Bottom of the lowest band, from local energies, in a rhombohedral lattice with space group R3̄m

A particle in the infinite continuum has H = −∇² + V, where

V = 0.8 C₁
C₁ = cos(x + z) + cos(y − z) + cos(x − y − z)

The coordinates are the phases bᵢ·r of the conventional cell's reciprocal basis, so ∇² = ∂x² + ∂x∂y + ∂y² + 0.75∂z², with energies in units of ħ²b₁²/2m. Reciprocal vectors G = (h, j, l) have integer entries with j + l − h divisible by 3, and |G|² = h² + hj + j² + 0.75l². Bound the least energy E₀, which is measured from V's mean.

Bounds are rounded outwards (lower ones down, upper ones up). Percentages come from the printed numbers.

Term by term, V ≥ v = −(0.8×3) = −2.4. To improve on E₀ ≥ −2.4, write H = (∇ + ∇S)†·(∇ + ∇S) + ε, with S real and periodic. Here ε = V + ∇²S − |∇S|² is the local energy of exp(−S). The first term is nonnegative and annihilates exp(−S), so min ε ≤ E₀ ≤ max ε (Barta).

Build S from C₁. Each symmetrized wave C below has −∇²C = tC, so its coefficient in ∇Cᵢ·∇Cⱼ is that in CᵢCⱼ times (tᵢ + tⱼ − t)/2.

wave | t | size at most
C₁ | 1.75 | 3
C₂ = cos(2x − y) + cos(x − 2y) + cos(x + y) | 3 | 3
C₃ = cos(x − 2z) + cos(y + 2z) + cos(x − y + 2z) | 4 | 3
C₄ = cos(2x + 2z) + cos(2y − 2z) + cos(2x − 2y − 2z) | 7 | 3

C₁² = 3/2 + C₂ + C₃ + (1/2) C₄, so |∇C₁|² = 21/8 + (1/4) C₂ − (1/4) C₃ − (7/8) C₄

For S = s₁C₁, ε has mean −2.625 s₁², and its terms include C₁ times 0.8 − 1.75 s₁.

The coefficient 16/35 would make ∇²S cancel V. Tuned for a term-by-term estimate, S = 0.39 C₁ gives
ε = −0.3992625 + 0.1175 C₁ − 0.038025 C₂ + 0.038025 C₃ + 0.1330875 C₄.
The waves add up to at most 0.9800 in size, so E₀ ≥ −1.380.

Tuned for the true minimum, S = 0.31 C₁ gives
ε = −0.2522625 + 0.2575 C₁ − 0.024025 C₂ + 0.024025 C₃ + 0.0840875 C₄.
Subdivision proves −0.879 ≤ ε ≤ 0.78 everywhere.

Since min ε is concave in S, it can be maximized numerically, and then proved by subdivision. The listed waves join S in order of their terms' sizes in the last ε above. The shortfall is measured from the upper end of −0.507587 ≤ E₀ ≤ −0.507586, which Ritz's method and a Schur complement give in 798 fully symmetric functions (the ground state is positive, so it has that symmetry).

waves in S | rounded coefficient of C₁ | E₀ ≥ | relative shortfall | time
C₁ | 0.31 | −0.879 | 73% | 52 ms
+ C₂, C₄ | 0.38 | −0.611 | 20% | 0.3 s
+ C₃ | 0.40 | −0.588 | 16% | 0.4 s
+ 4 more from the previous row's ε | 0.42 | −0.530 | 4.4% | 4.2 s
+ 8 more from the previous row's ε | 0.43 | −0.5124 | 0.95% | 0.7 s
+ 16 more from the previous row's ε | 0.44 | −0.50839 | 0.16% | 1.2 s

Add one wave to C₁ and optimize again. C₂ with a rounded coefficient of −0.013 gives E₀ ≥ −0.765 (removing 31% of the shortfall), C₃ with 0.011 gives −0.766 (30%) and C₄ with 0.016 gives −0.691 (51%).

Second-order perturbation theory gives −0.8²×(3/2)/1.75 ≈ −0.5486, which is provably too low, by about 8.1% of |E₀|.